Low levels of the logarithmic potential for charmonium, bounded by tangent power laws

In the continuum in three dimensions, H = −0.625∇² + V(r), in GeV and GeV⁻¹, for two quarks of mass 1.6, with V(r) = 0.75 ln r. A level (n,ℓ) has n radial nodes and angular momentum ℓ. Bound (0,0), (0,1), (1,0), (1,1), (1,2), (0,4), (2,1), (1,3) and (3,0), with errors relative to each level's kinetic energy.

Bounds are rounded outwards (lower ones down, upper ones up). Errors and gaps come from the printed numbers.

Here V′ = 0.75/r is positive, and V″ = −0.75/r². If V is a convex function of h(r), each tangent c + a h lies below V and bounds every level from below, by min–max. Concavity gives upper bounds. Any contact radius t is valid. The tables round the best t, and give the tangent's a and c, the level in the potential a h, and the bound that results. Errors are measured from the middle of the node count's intervals, in the last table.

For h = −1/r, rV″ + 2V′ = 0.75/r is positive, so V is convex in h. Then a = 0.75t and c = 0.75(1 + ln(t)). The Coulomb levels give E ≥ c − 0.4a²/N², with N = n + ℓ + 1. This is best where t³V′ = 0.75t² equals 1.25N².
level | N | t | a | c | level of a h | lower | error
(0,0) | 1 | 1.29 | 0.9675 | 0.9410 | −0.3744 | 0.566 | 40%
(0,1) | 2 | 2.6 | 1.950 | 1.4666 | −0.3803 | 1.086 | 20%
(1,0) | 2 | 2.6 | 1.950 | 1.4666 | −0.3803 | 1.086 | 62%
(1,1) | 3 | 3.9 | 2.925 | 1.7707 | −0.3803 | 1.390 | 41%
(1,2) | 4 | 5.2 | 3.900 | 1.9865 | −0.3803 | 1.606 | 31%
(0,4) | 5 | 6.5 | 4.875 | 2.1539 | −0.3803 | 1.773 | 8.4%
(2,1) | 4 | 5.2 | 3.900 | 1.9865 | −0.3803 | 1.606 | 52%
(1,3) | 5 | 6.5 | 4.875 | 2.1539 | −0.3803 | 1.773 | 25%
(3,0) | 4 | 5.2 | 3.900 | 1.9865 | −0.3803 | 1.606 | 73%

For h = r², rV″ − V′ = −1.5/r is negative, so V is concave in h. Then a = 0.375/t² and c = 0.75 ln(t) − 0.375. The oscillator gives E ≤ c + M√(0.625a), with M = 4n + 2ℓ + 3. This is best where t³V′ = 0.75t² equals 0.3125M².
level | M | t | a | c | level of a h | upper | error
(0,0) | 3 | 1.94 | 0.09964 | 0.1220 | 0.7486 | 0.871 | 42%
(0,1) | 5 | 3.2 | 0.03662 | 0.4974 | 0.7564 | 1.254 | 24%
(1,0) | 7 | 4.5 | 0.01852 | 0.7531 | 0.7531 | 1.507 | 51%
(1,1) | 9 | 5.8 | 0.011147 | 0.9434 | 0.7512 | 1.695 | 40%
(1,2) | 11 | 7.1 | 0.007439 | 1.0951 | 0.7500 | 1.846 | 33%
(0,4) | 11 | 7.1 | 0.007439 | 1.0951 | 0.7500 | 1.846 | 11%
(2,1) | 13 | 8.4 | 0.0053146 | 1.2212 | 0.7492 | 1.971 | 46%
(1,3) | 13 | 8.4 | 0.0053146 | 1.2212 | 0.7492 | 1.971 | 28%
(3,0) | 15 | 9.7 | 0.0039855 | 1.3291 | 0.7486 | 2.078 | 53%

For h = −1/√r, rV″ + 3V′/2 = 0.375/r is positive, so V is convex in h. Then a = 1.5√t and c = 0.75(2 + ln(t)). By scaling, E ≥ c + 0.625ε(1.6a)^(4/3), where ε is a node-count bound for −∇² − 1/√r.
level | ε | t | a | c | level of a h | lower | error
(0,0) | −0.43805 | 1.45 | 1.8062 | 1.7787 | −1.1270 | 0.651 | 17%
(0,1) | −0.28662 | 2.7 | 2.4648 | 2.2449 | −1.1161 | 1.128 | 9.2%
(1,0) | −0.26321 | 3.1 | 2.6410 | 2.3486 | −1.1238 | 1.224 | 25%
(1,1) | −0.20981 | 4.4 | 3.1464 | 2.6112 | −1.1314 | 1.479 | 18%
(1,2) | −0.17682 | 5.6 | 3.5496 | 2.7921 | −1.1198 | 1.672 | 13%
(0,4) | −0.15918 | 6.6 | 3.8536 | 2.9153 | −1.1248 | 1.790 | 3.9%
(2,1) | −0.16942 | 6 | 3.6742 | 2.8438 | −1.1235 | 1.720 | 21%
(1,3) | −0.15424 | 6.9 | 3.9402 | 2.9486 | −1.1227 | 1.825 | 11%
(3,0) | −0.16171 | 6.4 | 3.7947 | 2.8922 | −1.1195 | 1.772 | 28%

For h = √r, rV″ + V′/2 = −0.375/r is negative, so V is concave in h. Then a = 1.5/√t and c = 0.75(ln(t) − 2). By scaling, E ≤ c + 0.625ε(1.6a)^(4/5), where ε is a node-count bound for −∇² + √r.
level | ε | t | a | c | level of a h | upper | error
(0,0) | 1.8334 | 1.68 | 1.1573 | −1.1109 | 1.8758 | 0.765 | 13%
(0,1) | 2.3005 | 3 | 0.86603 | −0.6760 | 1.8665 | 1.191 | 7.6%
(1,0) | 2.5507 | 3.8 | 0.76948 | −0.4987 | 1.8828 | 1.385 | 18%
(1,1) | 2.8544 | 5.1 | 0.66421 | −0.2781 | 1.8730 | 1.595 | 13%
(1,2) | 3.1204 | 6.4 | 0.59293 | −0.1078 | 1.8698 | 1.762 | 11%
(0,4) | 3.2124 | 6.8 | 0.57522 | −0.0623 | 1.8788 | 1.817 | 3.3%
(2,1) | 3.2859 | 7.2 | 0.55902 | −0.0194 | 1.8783 | 1.859 | 16%
(1,3) | 3.3576 | 7.6 | 0.544107 | 0.0211 | 1.8782 | 1.900 | 8.9%
(3,0) | 3.4522 | 8.2 | 0.523823 | 0.0781 | 1.8734 | 1.952 | 20%

A validated node count gives the true levels. They are shown with the gap between the best bounds above and the uncertified kinetic energy and mean radius:
level | E between | envelope gap | ⟨T⟩ | ⟨r⟩
(0,0) | 0.7148 and 0.7149 | 30% | 0.375 | 1.80
(0,1) | 1.1624 and 1.1625 | 17% | 0.375 | 3.08
(1,0) | 1.3172 and 1.3173 | 43% | 0.375 | 4.07
(1,1) | 1.5448 and 1.5449 | 31% | 0.375 | 5.36
(1,2) | 1.7222 and 1.7223 | 24% | 0.375 | 6.65
(0,4) | 1.8044 and 1.8045 | 7.2% | 0.375 | 6.95
(2,1) | 1.7998 and 1.7999 | 37% | 0.375 | 7.64
(1,3) | 1.8664 and 1.8665 | 20% | 0.375 | 7.94
(3,0) | 1.8784 and 1.8785 | 48% | 0.375 | 8.63

Of the eight steps between these levels in order of energy, the envelopes prove (0,0) < (0,1), (0,1) < (1,0), (1,0) < (1,1), (1,1) < (1,2) and (0,4) < (1,3). Convexity in −1/r itself (Baumgartner–Grosse–Martin) puts (1,0) above (0,1), (2,1) above (1,2), (1,3) above (0,4) and (3,0) above (2,1), in fact by 0.15, 0.078, 0.062 and 0.079. Concavity in r² puts (1,2) below (0,4) and (2,1) below (1,3), in fact by 0.082 and 0.067.